Inner projections for a two-electron quantum dot, with truncated Coulomb repulsion

Two electrons in ℝ² have H = ½(p₁² + p₂² + r₁² + r₂²) + V in oscillator units, with V = 1/(0.5 + r) at distance r. E is the second level with relative angular momentum 1 (a triplet) and an unexcited centre of mass.

Bounds are rounded outwards (lower ones down, upper ones up). Gaps come from the printed numbers.

Write the state as f(r) times the free r exp(−r²/4). On f, H = 3 + K + V, and means ⟨…⟩ have the weight r³ exp(−r²/2). Here Krᵏ = k rᵏ − k(k + 2) rᵏ⁻², so Kr² = −8 + 2r² and Kr³ = −15r + 3r³. Its levels are 0, 2, 4, 6, … ⟨Krᵏ⟩ = 0 and ⟨r⟩ = μ = (3/2)√(π/2) ≈ 1.879971 give ⟨r²⟩ = 4, ⟨r³⟩ = 5μ, ⟨r⁴⟩ = 24, ⟨r⁵⟩ = 35μ, ⟨r⁶⟩ = 192 and ⟨r⁷⟩ = 315μ.

Schwarz's inequality gives V ≥ |g⟩⟨g|/⟨g²/V⟩ for any g. Choosing g = (K − ε)f makes this weaker repulsion solvable: it lifts as many of K's levels above ε as the quadratic form G = ⟨fg⟩ + ⟨g²/V⟩ has negative directions. Try f = 1 − (1/4)r², with Kf = 2 − (1/2)r² and 1/V = 0.5 + r:
⟨f²⟩ = ⟨1 − (1/2)r² + (1/16)r⁴⟩ = 1 − 2 + 3/2 = 1/2
⟨(0.5 + r)f²⟩ = ⟨1/2 + r − (1/4)r² − (1/2)r³ + (1/32)r⁴ + (1/16)r⁵⟩ = 1/4 + (11/16)μ.
So G ≈ 1.5425(ε − 2)² − 0.50000(ε − 2), negative from 2.000 to 2.324. Hence E − 3 ≥ 2.324.

At ε = 2.388, one of two levels must be lifted:
f = 1 − 0.181r² − 0.0244r³
g = −0.94 + 0.366r + 0.070228r² − 0.0149328r³
⟨fg⟩ ≈ ⟨−0.94 + 0.366r + 0.240368r² − 0.0582428r³ − 0.0216417r⁴ + 0.000989274r⁵ + 0.00036436r⁶⟩ ≈ −0.22228
⟨g²/V⟩ ≈ ⟨0.4418 + 0.53956r − 0.687116r² + 0.0416676r³ + 0.0764811r⁴ − 0.00704754r⁵ − 0.00198591r⁶ + 0.000222989r⁷⟩ ≈ 0.22195.
G ≈ −0.00033 < 0, so E − 3 ≥ 2.388. Bazley's projection on 2, 3, 4, 8 and 16 of K's eigenfunctions gives 2.349, 2.378, 2.3855, 2.3911 and 2.39219.

Building f from the first n of 1, r², r³, …, with Rayleigh–Ritz in the same, encloses E − 3. Gaps are relative to V's shift of this level, about 0.392.
n | lower | upper | gap | time
3 | 2.3886 | 2.3928 | 1.1% | 9 ms
4 | 2.39162 | 2.39246 | 0.21% | 20 ms
6 | 2.392349 | 2.392415 | 0.017% | 20 ms
8 | 2.3924055 | 2.3924123 | 0.0017% | 40 ms
12 | 2.39241202 | 2.39241214 | 3.1×10⁻⁵% | 70 ms
16 | 2.3924121282 | 2.3924121305 | 5.9×10⁻⁷% | 0.12 s
So 5.3924121282 ≤ E ≤ 5.3924121305.